Which solvable potential comes closest to a potential that changes its power?

In the continuum in three dimensions, H = −∇² + V(r) (ħ = 1, mass ½), with V(r) = 30(1 + r²)^(3/4). With n radial nodes, bound the levels (n = 1, ℓ = 2), (n = 2, ℓ = 1), (n = 0, ℓ = 4) and (n = 0, ℓ = 6) by pointwise comparison with solvable potentials. Errors, in brackets, are relative to the kinetic energy.

Bounds are rounded outwards (lower ones down, upper ones up). Errors and the gap come from the printed numbers.

Let U be V plus the centrifugal term. If U − W ≥ c everywhere, min–max puts each level above c plus W's level, and U − W ≤ c puts it below. Each c is proved in interval arithmetic, for rounded parameters. Only some of the forms tried are listed. On each side the last is the best, leaving aside any that barely improves on a simpler one. Errors are measured from the middle of the node count's interval.

For n = 1, ℓ = 2, U = 30(1 + r²)^(3/4) + 6/r², and a validated node count gives 78.5881 < E < 78.5882, with a kinetic energy near 23.0.
- The Coulomb form, W = s(s − 1)/r² − b/r, has the level −b²/(2n + 2s)². With s = 3 and b = 33.6: W = 6/r² − 33.6/r and U − W ≥ 83.96, tightest at r ≈ 0.96. Adding −(33.6/8)² ≈ −17.64 gives E ≥ 66.3 (53%).
- The Pöschl–Teller form, W = α²s(s − 1)/sinh²(αr) − α²b(b + 1) sech²(αr), has the level −α²(b − s − 2n)² if b > s + 2n. With α = 0.28, s = 2.99 and b = 57.9: W = 0.46648784/sinh²(0.28r) − 267.368304 sech²(0.28r) and U − W ≥ 298.015, tightest at r ≈ 0.49. Adding −(0.28·52.91)² ≈ −219.4783 gives E ≥ 78.536 (0.23%).
- From below, the search found no gain from moving s away from 3 in the Coulomb form.
- The oscillator form, W = s(s − 1)/r² + b²r², has the level b(4n + 2s + 1). With s = 3 and b = 4.28: W = 6/r² + 18.3184r² and U − W ≤ 32.217, tightest at r ≈ 1.1. Adding 4.28·11 ≈ 47.080 gives E ≤ 79.30 (3.1%).
- From above, the search found no gain from moving s away from 3 in the oscillator form.
The gap is 3.3%. This is how far the two best curves lie from U:
r | 0.36 | 0.55 | 1.2 | 1.5 | 1.7
probability inside r | 2% | 15% | 51% | 87% | 97%
Pöschl–Teller, below | 0.07 | 0.01 | 0.06 | 0.02 | 0.14
oscillator, above | 1.72 | 1.18 | 0.03 | 0.82 | 2.06

For n = 2, ℓ = 1, U = 30(1 + r²)^(3/4) + 2/r², and a validated node count gives 86.722 < E < 86.723, with a kinetic energy near 26.7.
- Pöschl–Teller, with α = 0.28, s = 1.99 and b = 58: W = 0.15445584/sinh²(0.28r) − 268.2848 sech²(0.28r) and U − W ≥ 298.694, tightest at r ≈ 1.5. Adding −(0.28·52.01)² ≈ −212.075 gives E ≥ 86.61 (0.42%).
- Oscillator, with s = 2 and b = 4.22: W = 2/r² + 17.8084r² and U − W ≤ 32.94, tightest at r ≈ 1.2. Adding 4.22·13 ≈ 54.86 gives E ≤ 87.8 (4.0%).

For n = 0, ℓ = 4, U = 30(1 + r²)^(3/4) + 20/r², and a validated node count gives 79.0015 < E < 79.0016, with a kinetic energy near 23.3.
- Coulomb, with s = 5 and b = 46.7: W = 20/r² − 46.7/r and U − W ≥ 96.81, tightest at r ≈ 1.1. Adding −(46.7/10)² ≈ −21.81 gives E ≥ 75.0 (17%).
- Pöschl–Teller, with α = 0.26, s = 4.96 and b = 66.1: W = 1.32777216/sinh²(0.26r) − 299.826956 sech²(0.26r) and U − W ≥ 331.6778, tightest at r ≈ 1.4. Adding −(0.26·61.14)² ≈ −252.6955 gives E ≥ 78.982 (0.084%).
- Oscillator, with s = 5 and b = 4.28: W = 20/r² + 18.3184r² and U − W ≤ 32.217, tightest at r ≈ 1.1. Adding 4.28·11 ≈ 47.080 gives E ≤ 79.30 (1.3%).
- The trigonometric Rosen–Morse form, W = s(s − 1)α²/sin²(αr) − bα cot(αr), has the level −b²/(2n + 2s)² + α²(n + s)² inside a wall at π/α. With α = 1, s = 6.5 and b = 44.8: W = 35.75/sin²(r) − 44.8 cot(r) and U − W ≤ 48.818, tightest at r ≈ 0.86 and 1.4. Adding 6.5² − (44.8/13)² ≈ 30.374 gives E ≤ 79.20 (0.85%).

For n = 0, ℓ = 6, U = 30(1 + r²)^(3/4) + 42/r², and a validated node count gives 95.8544 < E < 95.8545, with a kinetic energy near 31.1.
- Coulomb, with s = 7 and b = 75.2: W = 42/r² − 75.2/r and U − W ≥ 120.85, tightest at r ≈ 1.3. Adding −(75.2/14)² ≈ −28.852 gives E ≥ 91.9 (13%).
- Pöschl–Teller, with α = 0.23, s = 6.93 and b = 82.7: W = 2.17392021/sinh²(0.23r) − 366.173271 sech²(0.23r) and U − W ≥ 399.539, tightest at r ≈ 1.1. Adding −(0.23·75.77)² ≈ −303.7038 gives E ≥ 95.835 (0.063%).
- Oscillator, with s = 7 and b = 4.17: W = 42/r² + 17.3889r² and U − W ≤ 33.637, tightest at r ≈ 1.3. Adding 4.17·15 ≈ 62.550 gives E ≤ 96.19 (1.1%).
- Trigonometric Rosen–Morse, with α = 0.84, s = 9.01 and b = 71.3: W = 50.92322256/sin²(0.84r) − 59.892 cot(0.84r) and U − W ≤ 54.354, tightest at r ≈ 1.1 and 1.6. Adding 7.5684² − (71.3/18.02)² ≈ 41.625 gives E ≤ 95.98 (0.40%).

By these comparisons, the step from (n = 1, ℓ = 2) up to (n = 0, ℓ = 4) is between −0.32 and 0.67, which leaves their order open.